Forces and potentials from energy bounds for ¹Σ⁺, ³Σ⁺ and ³Π in FB¹²⁺ at R = 0.3 bohr

Two electrons move in the continuum around fixed nuclei: F and B are a distance R apart, where R = 0.3. In atomic units Ĥ = h₁ + h₂ + 1/r₁₂, with h = −∇²/2 − 9/r_F − 5/r_B. Energies omit the nuclear repulsion, 45/0.3 = 150. The point group is C∞v, of whose rotations about the z axis only multiples of 45° are used to sort the states. In each of the sectors ¹Σ⁺ (totally symmetric), ³Σ⁺ and ³Π (transforming like x), the levels are E₀ ≤ E₁ ≤ …, with each multiplet counted once. What does an enclosure of E₀ prove about the exact state?

Bounds are rounded outwards (lower ones and ρ down, upper ones up), and the factor 2λ + 2c − s is rounded up. Relative widths come from the printed numbers.

Certified lower bounds on the levels of h include −58.134 (1σ), −30.813 (2σ), −21.096 (1π), −18.237 (3σ), −12.171 (4σ), −11.096 (2π) and −9.869 (3π). Their sums bound the levels of Ĥ, as the repulsion is positive. Bazley's projection, 1/r₁₂ ≥ (Q r₁₂ Q)⁻¹ with Q spanned by the pairs of 22 orbitals, restores part of it:

sector | some low configurations without repulsion | Bazley's E₀ ≥ | Bazley's E₁ ≥
¹Σ⁺ | (1σ)² −116.268, 1σ 2σ −88.947, 1σ 3σ −76.371 | −111.362 | −85.292
³Σ⁺ | 1σ 2σ −88.947, 1σ 3σ −76.371, 1σ 4σ −70.305 | −86.260 | −74.440
³Π | 1σ 1π −79.230, 1σ 2π −69.230, 1σ 3π −68.003 | −76.869 | −67.776

A normalized ψ of K correlated Gaussians has λ = ⟨Ĥ⟩ and r = (Ĥ − λ)ψ. Even with half its kinetic energy, h is certified to stay above −101. So with T the electrons' kinetic energy and any s > 0, Ĥ + c ≥ (T + s)/2 for c = 202 + s/2. Given ρ ≤ E₁ and μ ≥ ⟨r|(Ĥ + c)⁻¹|r⟩, the weighted Temple inequality bounds λ − E₀ by ε = μ(ρ + c)/(ρ − λ). Where Bazley's bound on E₀ is closer, ε is the distance to that. The part χ of ψ orthogonal to the exact state lies above ρ and has ⟨χ|Ĥ − E₀|χ⟩ ≤ ε, so ‖χ‖² ≤ b = ε/(ρ − λ) and ⟨χ|T|χ⟩ ≤ τ = 2ε + (2λ + 2c − s)b. By hydrogen's inequality ⟨χ|1/r|χ⟩ ≤ ‖χ‖‖∇χ‖, its 1/r₁₂ is at most √(bτ), and its Σ1/r over both electrons twice that. For an operator A ≥ 0, √⟨A⟩ obeys the triangle inequality, so the exact mean lies between the two values (√⟨ψ|A|ψ⟩ ± √⟨χ|A|χ⟩)², once the larger is divided by 1 − b. Each step is rounded outwards, with μ covering the rounding of λ, and each ± has one more unit in its last digit for the rounding of the root before it.

¹Σ⁺ has ρ = −85.3, s = 50 and c = 227. Some smaller bases give:

K | λ | μ | ε | b | τ | √(T in ψ) ± √τ | exact T
32 | −110.8886 | 0.00944 | 0.0523 | 0.00205 | 0.479 | 8.667 ± 0.694 | [63, 88]
64 | −110.89208 | 0.000804 | 0.00446 | 0.000175 | 0.0409 | 8.667 ± 0.204 | [71.6, 78.8]
128 | −110.892348 | 4.42×10⁻⁵ | 0.000245 | 9.58×10⁻⁶ | 0.00224 | 8.6670 ± 0.0475 | [74.2, 76.0]

At K = 256 (43 s), λ = −110.8923619 and μ = 6.70×10⁻⁶. Rounding up, ε = 0.0000371, b = 0.0000371/25.5923619 = 1.45×10⁻⁶, τ = 2·0.0000371 + 182.22·1.45×10⁻⁶ = 0.000339 and √(bτ) = 2.22×10⁻⁵.

A | mean in ψ | its root ± √(bound in χ) | exact mean | relative width
T | 75.11626 | 8.6670 ± 0.0186 | [74.79, 75.44] | 0.87%
1/r₁₂ | 5.222118 | 2.28520 ± 0.00473 | [5.200, 5.244] | 0.84%
Σ1/r_F | 16.854666 | 4.10544 ± 0.00668 | [16.79, 16.91] | 0.71%
Σ1/r_B | 7.907748 | 2.81207 ± 0.00668 | [7.870, 7.946] | 0.96%

³Σ⁺ has ρ = −74.44, s = 50 and c = 227. Some smaller bases give:

K | λ | μ | ε | b | τ | √(T in ψ) ± √τ | exact T
32 | −86.198 | 0.0233 | 0.062 | 0.00528 | 1.35 | 8.41 ± 1.18 | [52, 93]
64 | −86.2075 | 0.00219 | 0.0284 | 0.00242 | 0.618 | 8.411 ± 0.788 | [58, 85]
128 | −86.20836 | 0.000176 | 0.00229 | 0.000195 | 0.0498 | 8.411 ± 0.225 | [67.0, 74.6]

At K = 256 (40 s), λ = −86.208418 and μ = 3.36×10⁻⁵. Rounding up, ε = 0.000436, b = 0.000436/11.768418 = 3.71×10⁻⁵, τ = 2·0.000436 + 231.59·3.71×10⁻⁵ = 0.00947 and √(bτ) = 0.000593.

A | mean in ψ | its root ± √(bound in χ) | exact mean | relative width
T | 70.75224 | 8.4114 ± 0.0975 | [69.1, 72.5] | 4.8%
1/r₁₂ | 2.70265 | 1.6440 ± 0.0245 | [2.62, 2.79] | 6.3%
Σ1/r_F | 12.49724 | 3.5351 ± 0.0346 | [12.25, 12.75] | 4.0%
Σ1/r_B | 9.43762 | 3.0721 ± 0.0346 | [9.22, 9.66] | 4.7%

³Π has ρ = −67.78, s = 50 and c = 227 (its Gaussians also reach ³Φ, which Bazley's bound puts above −66.234). Some smaller bases give:

K | λ | μ | ε | b | τ | √(T in ψ) ± √τ | exact T
32 | −76.798 | 0.00919 | 0.071 | 0.00788 | 2.12 | 7.41 ± 1.47 | [35, 80]
64 | −76.8018 | 0.00157 | 0.0278 | 0.00309 | 0.830 | 7.413 ± 0.913 | [42, 70]
128 | −76.80234 | 0.000342 | 0.00604 | 0.000670 | 0.180 | 7.413 ± 0.426 | [48, 62]

At K = 256 (60 s), λ = −76.80244 and μ = 9.03×10⁻⁵. Rounding up, ε = 0.00160, b = 0.00160/9.02244 = 0.000178, τ = 2·0.00160 + 250.40·0.000178 = 0.0478 and √(bτ) = 0.00292.

A | mean in ψ | its root ± √(bound in χ) | exact mean | relative width
T | 54.9483 | 7.413 ± 0.220 | [51.7, 58.3] | 12%
1/r₁₂ | 2.37370 | 1.5407 ± 0.0542 | [2.20, 2.55] | 15%
Σ1/r_F | 11.37333 | 3.3724 ± 0.0766 | [10.8, 11.9] | 9.7%
Σ1/r_B | 6.35291 | 2.5205 ± 0.0766 | [5.97, 6.75] | 12%

The total energy E is E₀ ∈ [λ − ε, λ] plus the centres' own 150. The virial theorem gives the force on a uniform stretch, −R dE/dR = E + ⟨T⟩:

state | E | E + ⟨T⟩ | dE/dR | the frame tends to
¹Σ⁺ | [39.1076, 39.1077] | [113.8976, 114.5477] | [−381.9, −379.6] | expand
³Σ⁺ | [63.7911, 63.7916] | [132.8911, 136.2916] | [−455, −442] | expand
³Π | [73.1959, 73.1976] | [124.8959, 131.4976] | [−439, −416] | expand

The exact means are ordered as follows.
T: ³Π < ³Σ⁺ < ¹Σ⁺
1/r₁₂: ³Π < ³Σ⁺ < ¹Σ⁺
Σ1/r_F: ³Π < ³Σ⁺ < ¹Σ⁺
Σ1/r_B: ³Π < ¹Σ⁺ < ³Σ⁺